The 5pσ level of FHe¹⁰⁺ at R = 2 bohr

An electron in ℝ³ has H = −½Δ − 9/r_A − 2/r_B in atomic units, with A and B fixed 2 apart. In ξ = (r_A+r_B)/2 and η = (r_B−r_A)/2, 5pσ has axial angular momentum m = 0, 3 nodes in ξ and one node in η. We enclose the 5pσ eigenvalue E.

Bounds are rounded outwards (lower ones down, upper ones up). Gaps and percentages come from the printed numbers, unless stated otherwise.

At R = 0 the level is the 5p state of charge 11, at −121/50. 4sσ and 5pσ never cross, so at large R they end at −81/32 (n = 4 on A) and −81/50 (n = 5 on A), 5pσ with parabolic numbers n₁ = 3, n₂ = 1.

With E = −(1/2)p², 2r_Ar_B(H−E) splits into
X = −∂(ξ²−1)∂ + p²(ξ²−1) − 22ξ on ξ > 1 and Y = −∂(1−η²)∂ + p²(1−η²) − 14η on |η| < 1.
Let α be X's fourth eigenvalue, and β Y's second. Both grow with p, and they cancel at the p of 5pσ. So any p and λ with α ≥ λ ≥ −β prove E ≥ −(1/2)p², and the reverse inequalities prove the reverse.

For a lower bound take p = 2.06 and λ = −3, and put ν = 22/2p = 550/103 and x = 4.12(ξ−1). Expand in Laguerre functions, f = e^(−x/2) Σ cₖLₖ(x). X is the diagonal 8.24(k+1/2) − ν(ν−1) − 22, plus D†D with D = x d/dx + x/2 − 447/103. D†D is a sum of squares that link neighbouring k. Dropping the squares that reach k ≥ 5 can only lower X + 3. It leaves a diagonal tail ≥ 3.14 and this form, exact in the proof and rounded here:
−38.05c₀² − 29.81c₁² − 21.57c₂² − 13.33c₃² − 5.094c₄² + (4.340c₀ + c₁)² + (3.340c₁ + 2c₂)² + (2.340c₂ + 3c₃)² + (1.340c₃ + 4c₄)².
Gaussian elimination, here and below on the exact form, gives the pivots −19.2 (c₀), −16.7 (c₁), −9.42 (c₂), 2.69 (c₃), 0.228 (c₄). Each negative one counts an eigenvalue under λ, and with 3 negative pivots, α ≥ −3.

On series Σ (2l+1)uₗPₗ(η) of Legendre polynomials, Y − 3 has the form Σ [(2l+1)(l²+l−17)uₗ² + 14(l+1)(uₗ−uₗ₊₁)² + 4.2436(l+1)(l+2)(uₗ−uₗ₊₂)²/(2l+3)]. Dropping the squares that reach l ≥ 7 leaves a tail ≥ 39 and this symmetric 7×7 band matrix:
l | diagonal | to l+1 | to l+2 | pivot
0 | −0.1709 | −14 | −2.829 | −0.171
1 | 2.092 | −28 | −5.092 | 1149
2 | 25.10 | −42 | −7.275 | 35.8
3 | 77.52 | −56 | −9.430 | 30.3
4 | 171.8 | −70 | −11.57 | 33.8
5 | 306.4 | −84 | – | 63.9
6 | 420.6 | – | – | 210
With one negative pivot, β ≥ 3 and E ≥ −(1/2)(2.06)² ≥ −2.122.

For an upper bound keep every square, but set the coefficients with k ≥ 5 or l ≥ 7 to zero, which can only raise α and β. At p = 2.05, λ = −3.1 and ν = 220/41, X + 3.1 gives
−38.23c₀² − 30.03c₁² − 21.83c₂² − 13.63c₃² − 5.427c₄² + (4.366c₀ + c₁)² + (3.366c₁ + 2c₂)² + (2.366c₂ + 3c₃)² + (1.366c₃ + 4c₄)² + (0.3659c₄)²,
with pivots −19.2 (c₀), −16.7 (c₁), −9.52 (c₂), 2.53 (c₃), −1.08 (c₄), so α < −3.1. Y − 3.1 gives Σ [(2l+1)(l²+l−17.1)uₗ² + 14(l+1)(uₗ−uₗ₊₁)² + 4.2025(l+1)(l+2)(uₗ−uₗ₊₂)²/(2l+3)]:
l | diagonal | to l+1 | to l+2 | pivot
0 | −0.2983 | −14 | −2.802 | −0.298
1 | 1.743 | −28 | −5.043 | 659
2 | 24.51 | −42 | −7.204 | 34.6
3 | 76.68 | −56 | −9.339 | 27.5
4 | 170.8 | −70 | −11.46 | 17.6
5 | 318.8 | −84 | – | −164
6 | 532.9 | – | – | 652
With 2 negative pivots, β < 3.1 and E < −2.101.

Keeping N Laguerre and L Legendre terms, and tuning p, gives these bounds on E. The spreads are the distances between the two bounds on α, and on β, at the true p.
N | L | α spread | β spread | lower | upper | gap/(−E) | time
0 | 0 | – | – | −4.76 | none | – | 5 ms
5 | 3 | 0.02 | 9 | −2.52 | −1.87 | 31% | 7 ms
5 | 5 | 0.02 | 1 | −2.192 | −2.102 | 4.3% | 8 ms
5 | 7 | 0.02 | 0.02 | −2.1179 | −2.1157 | 0.10% | 7 ms
6 | 9 | 0.0002 | 3×10⁻⁵ | −2.116717 | −2.116700 | 0.00080% | 8 ms
8 | 11 | 6×10⁻⁷ | 2×10⁻⁸ | −2.116710523 | −2.116710481 | 2.0×10⁻⁶% | 7 ms
The first row, with no squares, solves 14p + 11/p − 121/p² = 34. With long cuts but one whole group of squares omitted, the bound is −3.27 without 14(1−η) (54% too low), −2.94 without D†D (39% too low) and −2.34 without p²(1−η²) (11% too low).

Uncertified, the eigenfunctions of X and Y for 5pσ have ⟨ξ⟩ = 2.407, ⟨ξ²⟩ = 7.801, ⟨η⟩ = 0.467 and ⟨η²⟩ = 0.346. So ⟨1/r_A⟩ = (2.407 + 0.467)/(7.801 − 0.346) = 0.386, ⟨1/r_B⟩ = (2.407 − 0.467)/(7.801 − 0.346) = 0.260. Their unrounded values give ⟨−½Δ⟩ = 1.87 and, by the virial theorem, dE/dR = 0.12.

Stretching FHe¹⁰⁺ in 5pσ, cuts that reach a gap of 0.01% before rounding give:
R | p | N | L | E
1 | 1.1 | 7 | 7 | [−2.2872, −2.2871]
2 | 2.1 | 6 | 8 | [−2.1168, −2.1166]
3 | 3.0 | 6 | 9 | [−2.0198, −2.0196]
5 | 4.9 | 6 | 11 | [−1.9079, −1.9077]
8 | 7.6 | 6 | 13 | [−1.8224, −1.8222]
15 | 14 | 6 | 17 | [−1.7391, −1.7389]